Temple and Schur bounds for Cr₄ as a cubane

All 4 sites are Cr³⁺ (s = 3/2). H = Σ J Sᵢ·Sⱼ over 6 bonds (model values, cm⁻¹):
J = 10 on 1–4, 2–3
J = 4 on 1–2, 1–3, 3–4
J = 3 on 2–4
Bound E(S), the lowest energy of total spin S, and find the ground state's spin.

Bounds are rounded outwards (lower ones down, upper ones up), and the terms of Schur's sum are rounded up. Errors and differences come from the printed numbers.

With S(…) summing spins, H is H₀ = 10 S₁·S₄ + 10 S₂·S₃ + 4 S(1,4)·S(2,3) plus V = −S₂·S₄. If S(1,4) and S(2,3) have spins a and b, H₀ has Kambe's levels ε = 3 a(a+1) + 3 b(b+1) + 2 S(S+1) − 75. Also −S₂·S₄ ≥ −(3/2)×(3/2) = −2.25.

By Weyl, a sector's nth level is at least its nth ε − 2.25; ρ is this bound for n = 2. Its first Kambe state has ⟨H⟩ = η ≥ E, where each bond of V adds J × projection factors × the dot product of the groups it joins. V's squared elements w to other states follow from 6j symbols, and only nonzero ones are listed. Temple gives E ≥ η − Σw/(ρ − η) if η < ρ. The Schur complement gives E ≥ L if L < ρ and Σ w/(ε − 2.25 − L) ≤ η − L.

S = 0, 4 multiplets: (a, b) = (0, 0) at ε = −75, (1, 1) at −63, (2, 2) at −39, (3, 3) at −3.
  η = −75 + 0 = −75, and ρ = −65.25.
  To (1, 1) at −63: w = 75/16 = 4.6875
  Temple: E ≥ −75 − 4.6875/9.75 ≥ −75.481.
  Schur: L = −75.46 works, as 4.6875/10.21 ≤ 0.4592 ≤ 0.46.

S = 1, 9 multiplets: (a, b) = (0, 1) at ε = −65, (1, 0) at −65, (1, 1) at −59, (1, 2) at −47, …
  η = −65 + 0 = −65. The lowest ε is degenerate, so Weyl's E ≥ −67.25 stands.

Diagonalization certifies −75.36614 ≤ E(0) ≤ −75.36613. Errors from that upper end, relative to η − E ≈ −75 + 75.36613 = 0.36613, with Schur and Ritz keeping the lowest Kambe states exactly:
  Weyl: ≥ −77.25 (515%)
  Temple: ≥ −75.481 (31%)
  1 state: ≥ −75.46 (26%), ≤ −75 (100%)
  2 states: ≥ −75.36633 (0.055%), ≤ −75.3643 (0.50%)
  3 states: ≥ −75.36614 (<0.01%), ≤ −75.36613 (<0.01%)
Second-order perturbation theory, −75 − 4.6875/12 ≈ −75.391, is too low by 6.8% of η − E.

For other spins Weyl gives E(2) ≥ −53.25 from (1, 1), E(3) ≥ −29.25 from (1, 2), E(4) ≥ −1.25 from (2, 2), and no less for the rest. So S = 0 is lowest, by between −67.25 + 75.36613 = 8.11613 and −65 + 75.36614 = 10.36614 cm⁻¹.